Moment hierarchy for the spin-1/2 Heisenberg model on a planar tiling (3².4⁴; 3.4²; 4⁴), J = (1, 0.3, 0.5, 0.2)

Spins 1/2 sit on an infinite planar tiling with the polygons (3².4⁴; 3.4²; 4⁴) around its vertices. Its 2D cell has ten sites (A1 to A4, B1, B2, C1 to C4), and B2(0,−1) is B2 shifted by (0,−1) cells. Each cell's 22 bonds form four symmetry classes:
class 1, J₁ = 1: A1–B1, A1–B2, A2–B1, A2–B2(0,−1), A3–B1(0,1), A3–B2(1,0), A4–B1(−1,0), A4–B2 (making a connected net)
class 2, J₂ = 0.3: A1–A3, A2–A4 (making dimers)
class 3, J₃ = 0.5: A1–C1, A2–C2(0,−1), A3–C3(1,1), A4–C4(−1,0) (making dimers)
class 4, J₄ = 0.2: A1–C2, A1–C4, A2–C1, A2–C3, A3–C2, A3–C4, A4–C1, A4–C3 (making squares)
H = Σ J Sᵢ·Sⱼ counts each bond once, with ħ = 1. Bound the ground-state energy per site, e.

Bounds and proved ranges are rounded outwards (lower ends down, upper ends up), and a tiny safety margin can shift even round values. Gaps and percentages come from the printed numbers.

Let c₁, c₂, c₃, c₄ be the means of ⟨S·S⟩ over each class. Then e = 0.8 c₁ + 0.06 c₂ + 0.2 c₃ + 0.16 c₄. Squares give a first bound. Their four-spin terms cancel by S×S = iS, and an unbonded pair is given its extreme S·S.
Let S be A1's spin, and L₁ the sum over B1, B2, L₂ the spin of A3, L₃ the spin of C1 and L₄ the sum over C2, C4. For U = −2.4 S − 0.39 L₁ − 0.12 L₂ − 0.5 L₃ − 0.13 L₄ + iS×(0.78 L₁ + 0.25 L₂ + L₃ + 0.27 L₄) and V = 1.2 + S·(0.78 L₁ + 0.25 L₂ + L₃ + 0.27 L₄),
  0 ≤ U†·U + V² = 5.76 + 6.2712 S·L₁ + 2.2535 S·L₂ + 7.6 S·L₃ + 2.4249 S·L₄ + 0.6084 L₁² + 0.3861 L₁·L₂ + 1.56 L₁·L₃ + 0.4173 L₁·L₄ + 0.061275 L₂² + 0.495 L₂·L₃ + 0.13245 L₂·L₄ + L₃² + 0.535 L₃·L₄ + 0.071575 L₄².
On average S·L₁ = 2c₁, S·L₂ = c₂, S·L₃ = c₃, S·L₄ = 2c₄, L₁² ≤ 2, L₁·L₂ ≤ 0.5, L₁·L₃ ≤ 0.5, L₁·L₄ ≤ 1, L₂² = 0.75, L₂·L₃ ≤ 0.25, L₂·L₄ = 2c₄, L₃² = 0.75, L₃·L₄ ≤ 0.5 and L₄² ≤ 2, so 12.5424 c₁ + 2.2535 c₂ + 7.6 c₃ + 5.1147 c₄ ≥ −1551601/160000.
Let S be B1's spin, and L₁ the sum over A1, A2, A3(0,−1), A4(1,0). For U = −3S − 0.5 L₁ + iS×L₁ and V = 1.5 + S·L₁,
  0 ≤ U†·U + V² = 9 + 10S·L₁ + L₁².
On average S·L₁ = 4c₁ and L₁² ≤ 6, so 40c₁ ≥ −15.
Multiplying by 1/38 and 0.01175 and adding gives e ≥ −0.43145 + R, with the remainder R = −0.00007 c₁ + 0.0007 c₂ + 0.02541 c₄ (rounded away from zero). Since c₁ ≤ 1/4, c₂ ≥ −3/4 and c₄ ≥ −3/4, R ≥ −0.0196. So e ≥ −0.4511.

Any state bounds e from above. These repeat a unit along the given cell vectors, perhaps with commuting or disjoint gates on top, so that interval arithmetic can evaluate them on the infinite lattice.
optimized unit | repeated by | e ≤
ten unentangled spins | (1,0) (0,1) | −0.275 + 10⁻⁶
ten spins with 22 commuting gates exp(−iθSᶻSᶻ), one a bond, in local axes | (1,0) (0,1) | −0.3647
two 10-site clusters | (1,1) (1,−1) | −0.3476
two 10-site clusters joined by four 4-site gates | (1,0) (0,2) | −0.3743

The matrix ⟨P†Q⟩ over any list of operators is positive semidefinite in every state. A ground state averaged over symmetries keeps its energy, so entries can be equated under translations and 8 point operations, and many vanish or coincide by spin symmetries and time reversal. Optimizing over the remaining entries, or moments, is a semidefinite program, whose dual certificate is verified in interval arithmetic. Lists are centred on A1, B1 and C1, with 1 included, and reach is the sum of an operator's sites' distances from the centre, in bonds. For example, with A1, B1, A3 as sites 0 to 2, the matrix's real part, summed over components, includes
P \ Q | S₀ | S₁ | S₂ | iS₀×S₁ | iS₀×S₂
S₀ | 3/4 | c₁ | c₂ | −c₁ | −c₂
S₁ | c₁ | 3/4 | ⟨S₁·S₂⟩ | c₁ | 0
S₂ | c₂ | ⟨S₁·S₂⟩ | 3/4 | 0 | c₂
iS₀×S₁ | −c₁ | c₁ | 0 | 3/8 − (1/2)c₁ | (1/2)⟨S₁·S₂⟩
iS₀×S₂ | −c₂ | 0 | c₂ | (1/2)⟨S₁·S₂⟩ | 3/8 − (1/2)c₂

rung | operators added (how many at each centre) | moments | e ≥ | relative gap to −0.3743 | uncertified c₁, c₂, c₃, c₄ | seconds
1 | Sᵢ to reach 1 (7+5+4) | 13 | −0.8251 | 120% | −0.750, 0.750, −0.750, −0.750 | <0.1
2 | Sᵢ to reach 3 (37+37+26) | 96 | −0.8251 | 120% | −0.750, 0.750, −0.750, −0.750 | <0.1
3 | Sᵢ·Sⱼ on bonds to reach 3 (21+24+17) | 179 | −0.5325 | 42% | −0.456, 0.170, −0.558, −0.411 | <0.1
4 | Sᵢ×Sⱼ on bonds to reach 4 (24+36+19) | 406 | −0.4051 | 8.2% | −0.356, 0.121, −0.428, −0.261 | 0.2
5 | rank-2 SᵢSⱼ on bonds to reach 3 (21+24+17) | 406 | −0.4051 | 8.2% | −0.356, 0.121, −0.428, −0.261 | 0.2
6 | products of spins two steps apart to reach 2 (66+66+36) | 1083 | −0.3949 | 5.5% | −0.348, 0.098, −0.426, −0.233 | 1
7 | three-spin products to reach 2 (60+24+12) | 1368 | −0.3935 | 5.1% | −0.347, 0.101, −0.418, −0.240 | 2
8 | Sᵢ·Sⱼ on bonds to reach 4 (24+36+19); Sᵢ×Sⱼ on bonds to reach 5 (52+56+39); rank-2 SᵢSⱼ on bonds to reach 4 (24+36+19); three-spin products to reach 4 (164+120+100) | 4303 | −0.3895 | 4.1% | −0.345, 0.117, −0.409, −0.242 | 25
Rank 2 is the symmetric traceless part of the tensor product, and pairs two steps apart get all three products. Three-spin products live on connected triples, as Sᵢ(Sⱼ·Sₖ) and Sᵢ·(Sⱼ×Sₖ). The levels of a two-arm star require c₁ + c₃ ≥ −1, but rungs 1, 2 and 3 have −1.500, −1.500 and −1.014. Rung 4 has −0.784.

Starting from rung 7's −0.3935, each group of operators is either dropped or extended by one shell, and the extensions' gains were used to choose rung 8:
operators | e ≥ if dropped | next reach (how many) | moments | e ≥ if extended
Sᵢ | −0.4031 | 4 (61+65+53) | 2154 | −0.3929
Sᵢ·Sⱼ on bonds | −0.3937 | 4 (24+36+19) | 1445 | −0.3934
Sᵢ×Sⱼ on bonds | −0.4009 | 5 (52+56+39) | 2091 | −0.3913
rank-2 SᵢSⱼ on bonds | −0.3935 | 4 (24+36+19) | 1445 | −0.3935
products of spins two steps apart | −0.3991 | 3 (102+90+54) | 1749 | −0.3931
three-spin products | −0.3949 | 3 (116+104+64) | 1804 | −0.3908
Dropping Sᵢ costs most, 0.0096 or 50% of that rung's gap. Of the extensions that were run, that of three-spin products gains most, 0.0027 or 14% of that rung's gap. Adding Sᵢ·Sⱼ on bonds gained 0.2926 at first, but only 0.0002 of that is lost by dropping them now.

Rung 8 raises the −0.4511 worked out above to −0.3895, with a separate certificate that isn't printed. So −0.3895 ≤ e ≤ −0.3743, which is 0.0993 to 0.1145 below the unentangled state's −0.275. Diagonalizing 20 sites with periods (1,1) (1,−1) gives an uncertified −0.3875. Minimizing and maximizing a mean under rung 7 and e ≤ −0.3743 bounds it too.
symmetry-averaged mean | rung 8, uncertified | best trial state | proved range
c₁ | −0.345 | −0.333 | −0.366 to −0.297
c₂ | 0.117 | 0.144 | −0.193 to 0.232
c₃ | −0.409 | −0.404 | not run
c₄ | −0.242 | −0.223 | −0.350 to −0.088
S·S on A1–A2 (2 steps) | 0.188 | not run | 0.071 to 0.238
S·S on A1–B1(0,1) (2 steps) | −0.132 | not run | −0.254 to 0.064
S·S on A1–C3 (3 steps) | −0.182 | not run | −0.387 to 0.135
S·S on A1–C3(1,0) (3 steps) | −0.213 | not run | not run
S·S on A1–C2(1,0) (4 steps) | −0.187 | not run | not run

At other values of J₃, rung 7 and a state with commuting gates, its repeating unit and angles chosen afresh for each row, give these bounds, beside the rung's uncertified means:
J₃ | e ≥ | e ≤ | relative gap | c₁ | c₂ | c₃ | c₄ | S·S on A1–A2
−0.1 | −0.3198 | −0.2983 | 7.2% | −0.36 | 0.14 | −0.15 | −0.31 | 0.19
0.1 | −0.3370 | −0.3151 | 7.0% | −0.36 | 0.15 | −0.27 | −0.30 | 0.21
0.3 | −0.3623 | −0.3373 | 7.4% | −0.35 | 0.12 | −0.36 | −0.27 | 0.20
0.7 | −0.4288 | −0.3969 | 8.0% | −0.34 | 0.08 | −0.46 | −0.21 | 0.17
0.9 | −0.4672 | −0.4335 | 7.8% | −0.33 | 0.07 | −0.50 | −0.19 | 0.15
1.3 | −0.5513 | −0.5176 | 6.5% | −0.30 | 0.05 | −0.55 | −0.15 | 0.13